The curvature of the energy in N for the Bose–Hubbard model on a tetrahedron

The bonds ⟨ij⟩ are 1–2, 1–3, 1–4, 2–3, 2–4, 3–4. N bosons have H = −Σ t(bᵢ†bⱼ + bⱼ†bᵢ) + Σ U nᵢ(nᵢ − 1)/2. With E(N) the lowest eigenvalue, is G = E(N + 1) + E(N − 1) − 2E(N) positive?
  (a) N = 3; t = 2; U = 3
  (b) N = 3; t = 1; U = 20

Bounds are rounded outwards (lower ones down, upper ones up). Percentages come from the rounded numbers as printed.

(a) Take N = 2. Use the symmetric wavefunction ψ of the N positions, labelled by the sites' occupations. A hop from a site with n bosons then carries a factor n. No off-diagonal element is positive, so by Perron–Frobenius some ground state is nonnegative and has every symmetry. Up to the site permutations (1 2 3 4) and (1 2), the amplitudes (with their weights) are ψ₁ on 2000 (4), ψ₂ on 1100 (12). The weight w counts the configurations that share an amplitude, times N!/Π nᵢ!. H is symmetric for the squared norm Σ wψ², and ⟨H⟩ = Σ wψ(Hψ)/Σ wψ². On the amplitudes, H acts as
  (Hψ)₁ = 3ψ₁ − 12ψ₂
  (Hψ)₂ = −4ψ₁ − 8ψ₂
For any positive ψ, the lowest level is a weighted average of the entry-by-entry ratios Hψ/ψ, as the overlap of ψ with that nonnegative ground state shows. So the least ratio is a lower bound (Barta), while ⟨H⟩ is an upper bound. ψ = (31, 37) gives Hψ = (−351, −420), with ratios of about −11.32, −11.35. The least gives E(2) ≥ −420/37 ≥ −11.3514, and ⟨H⟩ = (−43524 − 186480)/(3844 + 16428) ≤ −11.3458.

Take N = 3. The amplitudes (with their weights) are ψ₁ on 3000 (4), ψ₂ on 2100 (36), ψ₃ on 1110 (24). Now
  (Hψ)₁ = 9ψ₁ − 18ψ₂
  (Hψ)₂ = −2ψ₁ − 5ψ₂ − 8ψ₃
  (Hψ)₃ = −12ψ₂ − 6ψ₃
ψ = (18, 25, 30) gives Hψ = (−288, −401, −480), with ratios −16, −16.04, −16. The least gives E(3) ≥ −16.04, and ⟨H⟩ = (−20736 − 360900 − 345600)/(1296 + 22500 + 21600) ≤ −16.0198.

Take N = 4. The amplitudes (with their weights) are ψ₁ on 4000 (4), ψ₂ on 3100 (48), ψ₃ on 2200 (36), ψ₄ on 2110 (144), ψ₅ on 1111 (24). Now
  (Hψ)₁ = 18ψ₁ − 24ψ₂
  (Hψ)₂ = −2ψ₁ + 5ψ₂ − 6ψ₃ − 12ψ₄
  (Hψ)₃ = −8ψ₂ + 6ψ₃ − 16ψ₄
  (Hψ)₄ = −4ψ₂ − 4ψ₃ − 9ψ₄ − 4ψ₅
  (Hψ)₅ = −24ψ₄
ψ = (12, 18, 21, 25, 30) gives Hψ = (−216, −360, −418, −501, −600), with ratios of about −18, −20, −19.90, −20.04, −20. The least gives E(4) ≥ −20.04, and ⟨H⟩ = (−10368 − 311040 − 316008 − 1803600 − 432000)/(576 + 15552 + 15876 + 90000 + 21600) ≤ −20.0065.

Hence G ≥ −20.04 − 11.3514 − 2·(−16.0198) = 0.6482 and G ≤ −20.0065 − 11.3458 − 2·(−16.04) = 0.7277, a range of 12% of the uncertified numerical value 0.687. So G > 0, and at any chemical potential μ strictly between −4.6684 and −4.0202, E − μN is lower at N = 3 than at 2 or 4.

(b) Take N = 2. Up to the site permutations (1 2 3 4) and (1 2), the amplitudes (with their weights) are ψ₁ on 2000 (4), ψ₂ on 1100 (12). Now
  (Hψ)₁ = 20ψ₁ − 6ψ₂
  (Hψ)₂ = −2ψ₁ − 4ψ₂
ψ = (1, 4) gives Hψ = (−4, −18), with ratios −4, −4.5. The least gives E(2) ≥ −9/2 = −4.5, and ⟨H⟩ = (−16 − 864)/(4 + 192) = −220/49 ≤ −4.4897.

Take N = 3. The amplitudes (with their weights) are ψ₁ on 3000 (4), ψ₂ on 2100 (36), ψ₃ on 1110 (24). Now
  (Hψ)₁ = 60ψ₁ − 9ψ₂
  (Hψ)₂ = −ψ₁ + 16ψ₂ − 4ψ₃
  (Hψ)₃ = −6ψ₂ − 3ψ₃
ψ = (1, 5, 25) gives Hψ = (15, −21, −105), with ratios 15, −4.2, −4.2. The least gives E(3) ≥ −21/5 = −4.2, and ⟨H⟩ = (60 − 3780 − 63000)/(4 + 900 + 15000) = −2085/497 ≤ −4.1951.

Take N = 4. The amplitudes (with their weights) are ψ₁ on 4000 (4), ψ₂ on 3100 (48), ψ₃ on 2200 (36), ψ₄ on 2110 (144), ψ₅ on 1111 (24). Now
  (Hψ)₁ = 120ψ₁ − 12ψ₂
  (Hψ)₂ = −ψ₁ + 58ψ₂ − 3ψ₃ − 6ψ₄
  (Hψ)₃ = −4ψ₂ + 40ψ₃ − 8ψ₄
  (Hψ)₄ = −2ψ₂ − 2ψ₃ + 14ψ₄ − 2ψ₅
  (Hψ)₅ = −12ψ₄
ψ = (1, 1, 1, 4, 29) gives Hψ = (108, 30, 4, −6, −48), with ratios of about 108, 30, 4, −1.5, −1.66. The least gives E(4) ≥ −48/29 ≥ −1.6552, and ⟨H⟩ = (432 + 1440 + 144 − 3456 − 33408)/(4 + 48 + 36 + 2304 + 20184) = −2178/1411 ≤ −1.5435.

Hence G ≥ −1.6552 − 4.5 − 2·(−4.1951) = 2.235 and G ≤ −1.5435 − 4.4897 − 2·(−4.2) = 2.3668, a range of 5.7% of the numerical value 2.301. So G > 0, and at any chemical potential μ strictly between 0.3049 and 2.5399, E − μN is lower at N = 3 than at 2 or 4.